Lower bounds from smaller clusters, for p μ⁺ μ⁻ μ⁻

Four point charges move in continuous three-dimensional space, with H = Σ pᵢ²/2mᵢ + Σᵢ<ⱼ qᵢqⱼ/rᵢⱼ and ħ = 1. Particles 1 to 4 are p, μ⁺, μ⁻, μ⁻, with charges +1, +1, −1, −1 and masses 8.88, 1, 1, 1 in muon masses, so that energies are in muonic hartree. Only Coulomb forces act, and nothing decays. E is the bottom of the spectrum, at zero total momentum, with identical particles symmetric in space. Labels such as 13 name groups of particles. Bound E by splitting H.

Bounds are rounded outwards (lower ones down, upper ones up). Gaps, and percentages of them, come from the printed numbers.

If H is split into pieces, E is at least the sum of their ground energies. An attraction −g/r with kinetic energy νk²/2, where the momentum k is conjugate to the separation, has the ground energy −g²/(2ν). An isolated pair has ν = 1/mᵢ + 1/mⱼ:
attracting pairs | g | ν | energy alone
13, 14 | 1 | 1/8.88 + 1 | −0.4494
23, 24 | 1 | 2 | −0.25

Drop the repulsions (12, 34) and divide each particle's kinetic energy equally among its attractions. Rounded down, the pairs get ν₁₃ = ν₁₄ = 0.5563; ν₂₃ = ν₂₄ = 1, so E ≥ −½[2 × 1/0.5563 + 2 × 1/1] ≥ −2.7976. Better, particle 1 gives 0.5 to 13 and 0.5 to 14; 2 gives 0.5 to 23 and 0.5 to 24; 3 gives 0.72 to 13 and 0.28 to 23; 4 gives 0.72 to 14 and 0.28 to 24. Then ν₁₃ = ν₁₄ = 0.7763; ν₂₃ = ν₂₄ = 0.78, and E ≥ −½[2 × 1/0.7763 + 2 × 1/0.78] ≥ −2.5703.

At zero total momentum p₁ can be eliminated, and any combination Σcₙpₙ with cⱼ − cᵢ = 1 (and c₁ = 0) is conjugate to the separation of i and j. A semidefinite program picks
k₁₃ = 0.31p₂ + p₃ + 0.12p₄, ν₁₃ = 0.905
k₁₄ = 0.31p₂ + 0.12p₃ + p₄, ν₁₄ = 0.905
k₂₃ = −0.62p₂ + 0.38p₃ − 0.11p₄, ν₂₃ = 1.214
k₂₄ = −0.62p₂ − 0.11p₃ + 0.38p₄, ν₂₄ = 1.214
To three decimals, Σνk² is 1.107p₂² + 1.108p₃² + 1.108p₄² + 0.222p₂·p₃ + 0.222p₂·p₄ + 0.231p₃·p₄, and twice the kinetic energy is 1.113p₂² + 1.113p₃² + 1.113p₄² + 0.225p₂·p₃ + 0.225p₂·p₄ + 0.225p₃·p₄. Unrounded, the latter minus the former is positive semidefinite. So E ≥ −½[2 × 1/0.905 + 2 × 1/1.214] ≥ −1.9287.

A triple can also keep part of a repulsion. Each takes a positive part of the kinetic form, which fixes its three ν (rounded here, with their shares of the isolated values; the rest of each is spent in triples that lack that pair). Its energy is at least inf (hφ)/φ for its Hamiltonian h and any φ > 0 (Barta). Here log φ is a polynomial of 255 terms in compactified distances, and Bernstein expansions verify the infimum. With optimized shares:
134: potential −0.62/r₁₃ − 0.62/r₁₄ + 0.66/r₃₄, with ν₁₃ = 0.5985 (54%), ν₁₄ = 0.5985 (54%), ν₃₄ = 0.6716 (34%). Its pair 13 alone would have −0.3211, and the triple is above −0.32708.
234: potential −0.37/r₂₃ − 0.37/r₂₄ + 0.34/r₃₄, with ν₂₃ = 0.6957 (35%), ν₂₄ = 0.6957 (35%), ν₃₄ = 0.0280 (1.4%). Its pair 23 alone would have −0.09839, and the triple is above −0.12088.
123 (and likewise 124): potential −0.38/r₁₃ − 0.63/r₂₃ + 0.5/r₁₂, with ν₁₃ = 0.4883 (44%), ν₂₃ = 1.0351 (52%), ν₁₂ = 0.1471 (13%). Its pair 23 alone would have −0.1917, and the triple is above −0.19337.
So E ≥ −0.32708 − 0.12088 − 2 × 0.19337 ≥ −0.8347.

Alternatively, keep all six forces. At each distance R of its nuclei, a hydrogen molecule's electrons lie above the clamped curve W(R), which includes 1/R and is bounded below separately. Let −ε(s) be the resulting lower bound on the nuclear motion sk²/2 + W, so that ε(0) = 1.1746. Let 3 and 4 play the molecule's electrons, with an inverse mass of at least a = 1, and keep only the relative motion of 1 and 2, whose inverse masses, rounded down, add up to ν = 1.1126. Scaling gives s = ν/a ≥ 1.1, and E ≥ −ε/a = −1.0118/1 ≥ −1.0118. Better, give a share θ of the whole potential to this molecule, with a = 0.9977, and the rest to a second, of opposite charges, in which 1 and 2 play the electrons, with inverse mass b = 0.1126. What is left lets the nuclei vibrate with s = (1.1126 − 2b)/a ≥ 0.88 and (2 − 2a)/b ≥ 0.04. So E ≥ −1.0118θ²/a − 1.1181(1 − θ)²/b, whose maximum, near θ = 0.907, is at least −0.9202. The value ε = 1.0118 isn't set by the well, but is all that is proved about W beyond R = 170.

From above, 200 correlated Gaussians give E ≤ −0.7301, in ball arithmetic. Relative to that energy:
pieces | E ≥ | gap | seconds
pairs, equal shares | −2.7976 | 283% | –
pairs, tuned shares | −2.5703 | 252% | –
pairs, mixed momenta | −1.9287 | 164% | 0.02
triples | −0.8347 | 14% | 52
one hydrogen molecule | −1.0118 | 39% | –
two hydrogen molecules | −0.9202 | 26% | –
Thus −0.8347 ≤ E ≤ −0.7301, from the row for triples. Triples close 91% of the gap that pairs leave.

The rest is uncertified. The triples' own trial energies add up to −0.8278, so up to about 6.6% of their gap comes from bounding them, and the rest from the splitting. With the repulsions dropped, the best triples would give about −1.86. In the Gaussian state the repulsion is 0.319 (12) and 0.332 (34), or 54% of the pairs' gap of 1.1986. Each triple's mean in that state exceeds its bound. The last column is the loss, relative to |E|, of the best splitting without that triple and its copies.
triple | mean | excess, over all copies | loss without it
134 | −0.29950 | 0.02758 | 27%
234 | −0.09128 | 0.02960 | 14%
123 (×2) | −0.16968 | 0.04738 | 63%

The relaxations' optimal ⟨1/r⟩, beside the Gaussian state's:
pairs | coupling | pairs' optimum | triples' optimum | Gaussians
12 | +1 | dropped | 0.29 | 0.319
13, 14 | −1 | 1.10 | 0.66 | 0.649
23, 24 | −1 | 0.824 | 0.44 | 0.406
34 | +1 | dropped | 0.26 | 0.332